Shooting with a truncated series for a quadratic-plus-quartic potential in two dimensions

(a) A particle in two dimensions has H = −∇² + V with V = r⁴/5 + r² (ħ²/2m = 1). E₀ is its lowest energy. Enclose E₀ with a few terms of a Taylor series.
(b) E₀ is its lowest energy with angular momentum ℓ = 2. The rest is as in (a).

(a) The ground state has no node, so work among radial states. Here ∇²ψ = ψ″ + ψ′/r, with weight r.

Solve (H − E)Pφ = 0 by a series P = Σcₙrⁿ with c₀ = 1, and cut it off, leaving (H − E)Pφ = Rφ. If P > 0 and R ≥ 0, Barta's inequality gives E₀ ≥ E. If R ≤ 0 up to a first zero of P, then Pφ cut off there is a trial state, and E₀ ≤ E.

With E = 11/5 and φ = e^(−3r²/4), n²cₙ = (3n − 26/5)cₙ₋₂ − (5/4)cₙ₋₄ + (1/5)cₙ₋₆. So c₂ = (4/5)/4 = 1/5 and c₄ = (34/25 − 5/4)/16 = 11/1600. Stopping there,
  P = 11r⁴/1600 + r²/5 + 1 > 0
  R = 11r⁸/8000 + 201r⁶/6400 + 19r⁴/500 ≥ 0
so E₀ ≥ 11/5 = 2.2.

With E = 12/5 and φ = e^(−r²/2), n²cₙ = (2n − 22/5)cₙ₋₂ + (1/5)cₙ₋₆. So c₂ = (−2/5)/4 = −1/10, c₄ = (−9/25)/16 = −9/400 and c₆ = (−171/1000 + 1/5)/36 = 29/36000. Stopping there,
  P(3) = 1 − 9/10 − 729/400 + 2349/4000 < 0
  −R = −29r¹⁰/180000 + 9r⁸/2000 + 959r⁶/90000 = r⁸(9/2000 − 29r²/180000) + 959r⁶/90000 ≥ 0 up to r = 3
so E₀ ≤ 12/5 = 2.4.

So 2.200 ≤ E₀ ≤ 2.400, a gap of 8.7% of the zero-point energy. Numerically (uncertified) E₀ ≈ 2.3004. On the same scale the lower bound misses it by 4.4%, and the upper by 4.3%.

(b) Writing ψ = r²e^(2iθ)f(r) makes f a radial function in 6 dimensions, with ∇²f = f″ + 5f′/r and weight r⁵.

With E = 7 and φ = e^(−3r²/4), n(n + 4)cₙ = (3n − 4)cₙ₋₂ − (5/4)cₙ₋₄ + (1/5)cₙ₋₆. So c₂ = 2/12 = 1/6 and c₄ = (4/3 − 5/4)/32 = 1/384. Stopping there,
  P = r⁴/384 + r²/6 + 1 > 0
  R = r⁸/1920 + 77r⁶/2560 + 9r⁴/320 ≥ 0
so E₀ ≥ 7.

With E = 39/5 and φ = e^(−3r²/4), n(n + 4)cₙ = (3n − 24/5)cₙ₋₂ − (5/4)cₙ₋₄ + (1/5)cₙ₋₆. So c₂ = (6/5)/12 = 1/10 and c₄ = (18/25 − 5/4)/32 = −53/3200. Stopping there,
  P(4) = 1 + 8/5 − 106/25 < 0
  −R = 53r⁸/16000 − 521r⁶/12800 + 1149r⁴/8000 = (53/16000)r⁴(r² − 6)² + r⁴(39/1600 − 61r²/64000) ≥ 0 up to r = 4
so E₀ ≤ 39/5 = 7.8.

So 7.00 ≤ E₀ ≤ 7.80, a gap of 11% of the height above the bottom of the well. Numerically (uncertified) E₀ ≈ 7.545. On the same scale the lower bound misses it by 7.2%, and the upper by 3.4%.